A ladder of bounds on the lowest ¹A₁, ³A₁ and ³E levels of HeH₃³⁺ (right-angled pyramid, R = 1.5 bohr)

Two electrons move in the continuum around fixed nuclei: H(1), H(2) and H(3) are each a distance R from He, in three perpendicular directions, where R = 1.5. In atomic units Ĥ = h₁ + h₂ + 1/r₁₂, with h = −∇²/2 − 2/r_He − 1/r_H(1) − 1/r_H(2) − 1/r_H(3). Energies omit the nuclear repulsion, 3·2/1.5 + 3·1/2.121 ≈ 5.414. The point group is C3v, with He at (0, 0, −0.52), H(1) at (1.22, 0, 0.35), H(2) at (−0.61, 1.06, 0.35) and H(3) at (−0.61, −1.06, 0.35). In each of the sectors ¹A₁ (totally symmetric), ³A₁ and ³E (transforming like x), the levels are E₀ ≤ E₁ ≤ …, with each multiplet counted once. Enclose E₀.

Bounds are rounded outwards (lower ones and ρ down, upper ones up). Percentage gaps come from the printed numbers.

The simplest bound unites the centres. With the hydrogen-like g_A = −∇²/2 − 5/r_A, h = (2/5)g_He + (1/5)g_H(1) + (1/5)g_H(2) + (1/5)g_H(3), so dropping the repulsion and filling each g's shells gives at least −25 for singlets (1s²) and −15.625 for triplets (1s 2s). The states of h below −0.63 are counted by the eigenvalues above 1 of its Birman–Schwinger kernel. Expanding that in 2024 Sturmians, with a bound on the rest, shows that eigenvalue number 30 is at most 0.954, so there are only 29: 10×a₁ + 9×e + a₂. Gaussian orbitals |i⟩ approximate those, and 3×a₁ + 2×e more allow for correlation. Bounds on their residuals prove h ≥ Σ eᵢ|i⟩⟨i| − 0.63(1 − P), where P projects on all 36. These are the main ones used below, with their radius about the centre of charge, their mean inverse distance from each kind of centre (which shows where they sit) and their e:

orbital | √⟨r²⟩ | ⟨1/r_He⟩ | ⟨1/r_H(1)⟩ | e
1a₁ | 0.930 | 1.95 | 0.71 | −4.053
2a₁ | 1.52 | 0.96 | 0.73 | −2.409
1e | 1.59 | 0.72 | 0.77 | −2.366
3a₁ | 2.24 | 0.71 | 0.48 | −1.712
2e | 2.3 | 0.53 | 0.54 | −1.399
4a₁ | 2.6 | 0.48 | 0.47 | −1.304
3e | 2.5 | 0.49 | 0.46 | −1.281
5a₁ | 3.2 | 0.46 | 0.37 | −1.141
4e | 3.4 | 0.39 | 0.38 | −1.121

¹A₁ has 13·14/2 (a₁⊗a₁) + 11·12/2 (e⊗e) + 1·2/2 (a₂⊗a₂) = 158 configurations. ³A₁ has 13·12/2 (a₁⊗a₁) + 11·10/2 (e⊗e) = 133 configurations. ³E has 13·11 (a₁⊗e) + 11·10/2 (e⊗e) + 11·1 (e⊗a₂) = 209 configurations. Without repulsion a configuration has its bare energy, the sum of its e. A state with an electron outside P is only known to lie above −4.053 − 0.63 = −4.683, a ceiling on every bound from these orbitals. Bazley's projection restores part of the repulsion: by Cauchy–Schwarz, 1/r₁₂ is at least the operator that is (Q r₁₂ Q)⁻¹ on a set Q of configurations and 0 elsewhere, so that replacement lowers every level.

Alone in Q, a configuration is lifted by 1/⟨r₁₂⟩, which is less than its true ⟨1/r₁₂⟩, while the others stay at their bare energies. The lowest few are:

sector | configuration | bare | ⟨r₁₂⟩ | bare + 1/⟨r₁₂⟩ | ⟨1/r₁₂⟩
¹A₁ | (1a₁)² | −4.053 − 4.053 = −8.106 | 1.097 | −7.19 | 1.23
¹A₁ | 1a₁ 2a₁ | −4.053 − 2.409 = −6.462 | 1.575 | −5.83 | 0.901
¹A₁ | 1a₁ 3a₁ | −4.053 − 1.712 = −5.765 | 2.079 | −5.28 | 0.673
¹A₁ | 1a₁ 4a₁ | −4.053 − 1.304 = −5.357 | 2.642 | −4.98 | 0.480
³A₁ | 1a₁ 2a₁ | −4.053 − 2.409 = −6.462 | 1.839 | −5.92 | 0.625
³A₁ | 1a₁ 3a₁ | −4.053 − 1.712 = −5.765 | 2.170 | −5.30 | 0.539
³A₁ | 1a₁ 4a₁ | −4.053 − 1.304 = −5.357 | 2.661 | −4.98 | 0.447
³A₁ | 1a₁ 5a₁ | −4.053 − 1.141 = −5.194 | 3.150 | −4.88 | 0.385
³E | 1a₁ 1e | −4.053 − 2.366 = −6.419 | 1.858 | −5.88 | 0.620
³E | 1a₁ 2e | −4.053 − 1.399 = −5.452 | 2.307 | −5.02 | 0.506
³E | 1a₁ 3e | −4.053 − 1.281 = −5.334 | 2.533 | −4.94 | 0.463
³E | 1a₁ 4e | −4.053 − 1.121 = −5.174 | 3.295 | −4.87 | 0.367

With Q made of all configurations of the lowest orbitals (63 s in all), each sector's first two levels are bounded as follows:

orbitals | size of Q in ¹A₁ | E₀ ≥ | E₁ ≥ | size of Q in ³A₁ | E₀ ≥ | E₁ ≥ | size of Q in ³E | E₀ ≥ | E₁ ≥
1 | 1 | −7.195 | −6.462 | 0 | −6.462 | −5.765 | 0 | −6.419 | −5.452
2 | 3 | −7.168 | −5.781 | 1 | −5.919 | −5.765 | 0 | −6.419 | −5.452
4 | 4 | −7.158 | −5.775 | 1 | −5.919 | −5.765 | 2 | −5.879 | −5.452
5 | 7 | −7.137 | −5.773 | 3 | −5.913 | −5.357 | 3 | −5.872 | −5.452
8 | 13 | −7.136 | −5.763 | 7 | −5.907 | −5.300 | 9 | −5.869 | −5.334
13 | 25 | −7.128 | −5.745 | 16 | −5.898 | −5.295 | 26 | −5.857 | −5.017
18 | 44 | −7.123 | −5.744 | 31 | −5.897 | −5.285 | 50 | −5.855 | −5.012
29 | 101 | −7.119 | −5.735 | 81 | −5.893 | −5.283 | 135 | −5.851 | −5.006
32 | 122 | −7.102 | −5.734 | 100 | −5.889 | −5.273 | 165 | −5.847 | −4.999
36 | 158 | −7.073 | −5.691 | 133 | −5.875 | −5.269 | 209 | −5.842 | −4.997

For a normalized ψ of K symmetrized correlated Gaussians, λ = ⟨Ĥ⟩ is an upper bound and r = (Ĥ − λ)ψ is the residual. If λ < ρ ≤ E₁, then (Ĥ − E₀)(Ĥ − ρ) ≥ 0, which gives Temple's E₀ ≥ λ − ‖r‖²/(ρ − λ). Even with half its kinetic energy, h is certified to stay above −6.4. So with T the electrons' kinetic energy and any s > 0, Ĥ + c ≥ (T + s)/2 for c = 12.8 + s/2. Dividing the product by Ĥ + c discounts the residual's short wavelengths, and gives the weighted bound E₀ ≥ λ − μ(ρ + c)/(ρ − λ) for a certified μ ≥ 2⟨r|(T + s)⁻¹|r⟩. Both norms are rounded up far enough to cover the rounding of λ.

¹A₁ has ρ = −5.691, s = 2 and c = 13.8:

K | λ | ‖r‖² | μ | Temple's bound | weighted bound | seconds
2 | −6.897 | 6.71 | 0.222 | −12.47 | −8.390 | 0.2
4 | −6.970 | 4.78 | 0.0813 | −10.71 | −7.486 | 0.6
8 | −6.995 | 3.16 | 0.0262 | −9.42 | −7.158 | 1.2
16 | −7.0053 | 1.35 | 0.00381 | −8.04 | −7.0289 | 2.8
32 | −7.00668 | 0.626 | 0.000536 | −7.483 | −7.00999 | 7.1
64 | −7.006862 | 0.226 | 4.41×10⁻⁵ | −7.179 | −7.007134 | 22
128 | −7.0068765 | 0.0784 | 4.56×10⁻⁶ | −7.0665 | −7.0069047 | 73

In the last row ρ − λ = 1.3158765, so the weighted bound subtracts 4.56×10⁻⁶·8.109/1.3158765 ≤ 0.0000282.

³A₁ has ρ = −5.269, s = 2 and c = 13.8:

K | λ | ‖r‖² | μ | Temple's bound | weighted bound | seconds
2 | −5.720 | 5.87 | 0.224 | −18.8 | −9.958 | 0.2
4 | −5.799 | 4.05 | 0.0939 | −13.45 | −7.311 | 0.5
8 | −5.845 | 2.87 | 0.0336 | −10.83 | −6.343 | 1.1
16 | −5.857 | 1.60 | 0.00737 | −8.58 | −5.964 | 2.6
32 | −5.8605 | 0.729 | 0.00111 | −7.10 | −5.8766 | 7.4
64 | −5.86097 | 0.335 | 0.000126 | −6.427 | −5.86279 | 21
128 | −5.861013 | 0.123 | 1.42×10⁻⁵ | −6.069 | −5.861218 | 73

In the last row ρ − λ = 0.592013, so the weighted bound subtracts 1.42×10⁻⁵·8.531/0.592013 ≤ 0.000205.

³E has ρ = −4.997, s = 2 and c = 13.8:

K | λ | ‖r‖² | μ | Temple's bound | weighted bound | seconds
2 | −5.692 | 4.70 | 0.219 | −12.46 | −8.466 | 0.2
4 | −5.782 | 3.41 | 0.0761 | −10.13 | −6.636 | 0.4
8 | −5.810 | 2.11 | 0.0247 | −8.41 | −6.078 | 0.9
16 | −5.8201 | 1.31 | 0.00668 | −7.42 | −5.8916 | 2.2
32 | −5.8225 | 0.532 | 0.00110 | −6.467 | −5.8343 | 6.2
64 | −5.82294 | 0.227 | 0.000155 | −6.098 | −5.82460 | 20
128 | −5.822994 | 0.126 | 2.17×10⁻⁵ | −5.976 | −5.823226 | 71

In the last row ρ − λ = 0.825994, so the weighted bound subtracts 2.17×10⁻⁵·8.803/0.825994 ≤ 0.000232.

Here are the lower bounds together. In brackets is each one's gap to the best upper bound, relative to the ionization energy (the ion's ground energy, from a separate trial function, less this level's upper bound: −4.052 + 7.006 = 2.954 for ¹A₁, −4.052 + 5.861 = 1.809 for ³A₁, −4.052 + 5.822 = 1.770 for ³E).

method | ¹A₁ | ³A₁ | ³E
united centres | −25 (609%) | −15.625 (540%) | −15.625 (554%)
bare | −8.106 (37%) | −6.462 (33%) | −6.419 (34%)
Bazley, one configuration | −7.195 (6.4%) | −5.919 (3.2%) | −5.881 (3.3%)
Bazley, 36 orbitals | −7.073 (2.2%) | −5.875 (0.77%) | −5.842 (1.1%)
Temple | −7.0665 (2.0%) | −6.069 (11%) | −5.976 (8.6%)
weighted | −7.0069047 (0.00095%) | −5.861218 (0.011%) | −5.823226 (0.013%)
E₀ ∈ | [−7.0069047, −7.0068765] | [−5.861218, −5.861013] | [−5.823226, −5.822994]

³A₁ − ¹A₁ is in [1.1456585, 1.1458917], and the first row whose bound on ³A₁ proves that order is "bare". ³E − ¹A₁ is in [1.1836505, 1.1839107], and the first row whose bound on ³E proves that order is "bare". Adding at least 5.414 for the centres puts ¹A₁ above −1.593, at least 1.254 above separated ground-state He + H⁺ + H⁺ + H⁺ (at most −(2 − 5/16)² ≤ −2.847, by a screened 1s² trial function). Adding at least 5.414 for the centres puts ³A₁ above −0.448, at least 2.052 above separated ground-state He⁺ + H + H⁺ + H⁺ (−2 − 1/2 = −2.5). The lowest triplet is ³A₁, as the same methods give ³E ≥ −5.823226 and at least −4.683 in every other sector. The last trial functions have these means, which are not bounds (Σ runs over the electrons, and equivalent centres are averaged):

state | kinetic energy | r₁₂ | 1/r₁₂ | Σ1/r_He | Σ1/r_H(1)
¹A₁ | 3.072 | 1.34 | 0.974 | 3.364 | 1.442
³A₁ | 3.361 | 2.00 | 0.573 | 2.794 | 1.402
³E | 3.063 | 2.01 | 0.569 | 2.544 | 1.455